Certified correlations of the spin-1 XXZ chain with biquadratic exchange

Each site n ∈ ℤ has a spin Sₙ of length 1 (ħ = 1), and

H = Σₙ [SˣₙSˣₙ₊₁ + SʸₙSʸₙ₊₁ + 0.5 SᶻₙSᶻₙ₊₁ − 0.5 (Sₙ·Sₙ₊₁)²].

Bound the mean of O = SˣₙSˣₙ₊₂ + SʸₙSʸₙ₊₂, averaged over n, in every ground state, and then other correlations.

Bounds, including those on probabilities, are rounded outwards (lower ones down, upper ones up). Widths and probabilities come from the printed bounds.

The spectrum of O runs from about −1.414 to about 1.414. A matrix-product state of bond dimension χ = 48 has energy at most U = −2.4912 per site. A ground state of H is a trial state for H + tΣₙO, so if that operator's energy is at least L(t), then t⟨O⟩ ≥ L(t) − U.

For t = 0.5, that operator is the sum of the translates of

K = 0.5 (Sˣ₁Sˣ₂ + Sʸ₁Sʸ₂) + 0.5 (Sˣ₂Sˣ₃ + Sʸ₂Sʸ₃) + 0.25 Sᶻ₁Sᶻ₂ + 0.25 Sᶻ₂Sᶻ₃ − 0.25 (S₁·S₂)² − 0.25 (S₂·S₃)² + 0.5 (Sˣ₁Sˣ₃ + Sʸ₁Sʸ₃).

The sectors of K begin at −2.381 for total Sᶻ = 0, −2.405 for ±1, −0.925 for ±2 and 0 for ±3. The lowest is a root of 16λ⁴ + 48λ³ + 2λ² − 59λ − 21. So ⟨O⟩ ≥ (−2.405 + 2.4912)/0.5 ≥ 0.172.

For t = −1, take

K = −0.5 (Sˣ₁Sˣ₂ + Sʸ₁Sʸ₂) + 2 (Sˣ₂Sˣ₃ + Sʸ₂Sʸ₃) − 0.5 (Sˣ₃Sˣ₄ + Sʸ₃Sʸ₄) + 0.5 Sᶻ₁Sᶻ₂ − 0.5 Sᶻ₂Sᶻ₃ + 0.5 Sᶻ₃Sᶻ₄ − 0.25 (S₁·S₂)² − 0.25 (S₃·S₄)² − 0.5 (Sˣ₁Sˣ₃ + Sʸ₁Sʸ₃) − 0.5 (Sˣ₂Sˣ₄ + Sʸ₂Sʸ₄).

The lowest sectors of K begin at −3.617 for total Sᶻ = 0, −3.539 for ±1 and −3.262 for ±2. So ⟨O⟩ ≤ (−3.617 + 2.4912)/(−1) ≤ 1.126.

Averaged over translations, any state's density matrix on S₁…S₅ has equal marginals on its first and last four spins. Minimizing the energy over all such matrices, at round values of t picked with hindsight from the optimization below, gives:

t | L(t) | ⟨O⟩
−2 | −4.559 | ≤ 1.034
−1 | −3.497 | ≤ 1.006
−0.5 | −2.999 | ≤ 1.016
0.2 | −2.4372 | ≥ 0.270
0.5 | −2.308 | ≥ 0.366
1 | −2.294 | ≥ 0.197

With t optimized for each side, and shown rounded, the interval closes as follows. Each row rests on separate certificates, which are not printed. Widths are fractions of the operator's spectral range.

cluster | L(0) | best t (lower, upper) | ⟨O⟩ | width | time
S₁S₂S₃ | −2.687 | 0.614, −5.15 | 0.208 to 1.236 | 36% | 0.09 s
S₁…S₄ | −2.684 | 0.618, −1.38 | 0.214 to 1.113 | 32% | 0.2 s
S₁…S₅ | −2.566 | 0.4146, −0.78 | 0.375 to 1.003 | 22% | 0.6 s

Without any U, S₁…S₅ allows −1.216 to 1.216; with U = −1.99999 (χ = 1), −0.293 to 1.162; with U = −2.353 (χ = 2), 0.121 to 1.102; with U = −2.472 (χ = 4), 0.331 to 1.025.

The same method bounds other means. The last two columns, from the density matrix that gives L(0) and from the trial state, are uncertified.

operator | spectral range | proved on S₁…S₅ | width | at L(0) | trial state
SˣₙSˣₙ₊₁ + SʸₙSʸₙ₊₁ | 2.828 | −1.150 to −0.840 | 11% | −1.049 | −1.035
SᶻₙSᶻₙ₊₁ | 2 | −0.523 to −0.168 | 18% | −0.314 | −0.274
(Sₙ·Sₙ₊₁)² | 3 | 2.449 to 2.863 | 14% | 2.719 | 2.639
(Sᶻₙ)² | 1 | 0.371 to 0.732 | 36% | 0.550 | 0.526
SᶻₙSᶻₙ₊₂ | 2 | −0.071 to 0.358 | 21% | 0.095 | 0.061
SˣₙSˣₙ₊₂ + SʸₙSʸₙ₊₂ | 2.828 | 0.375 to 1.003 | 22% | 0.717 | 0.682
SᶻₙSᶻₙ₊₃ | 2 | −0.376 to 0.085 | 23% | −0.114 | −0.046
SˣₙSˣₙ₊₃ + SʸₙSʸₙ₊₃ | 2.828 | −1.003 to −0.363 | 23% | −0.729 | −0.595

These averages over n have consequences. The spin Sₙ has z component 0 with mean probability 26.8 to 62.9%. The signs of ⟨SᶻₙSᶻₙ₊₂⟩ and ⟨SᶻₙSᶻₙ₊₃⟩ stay open.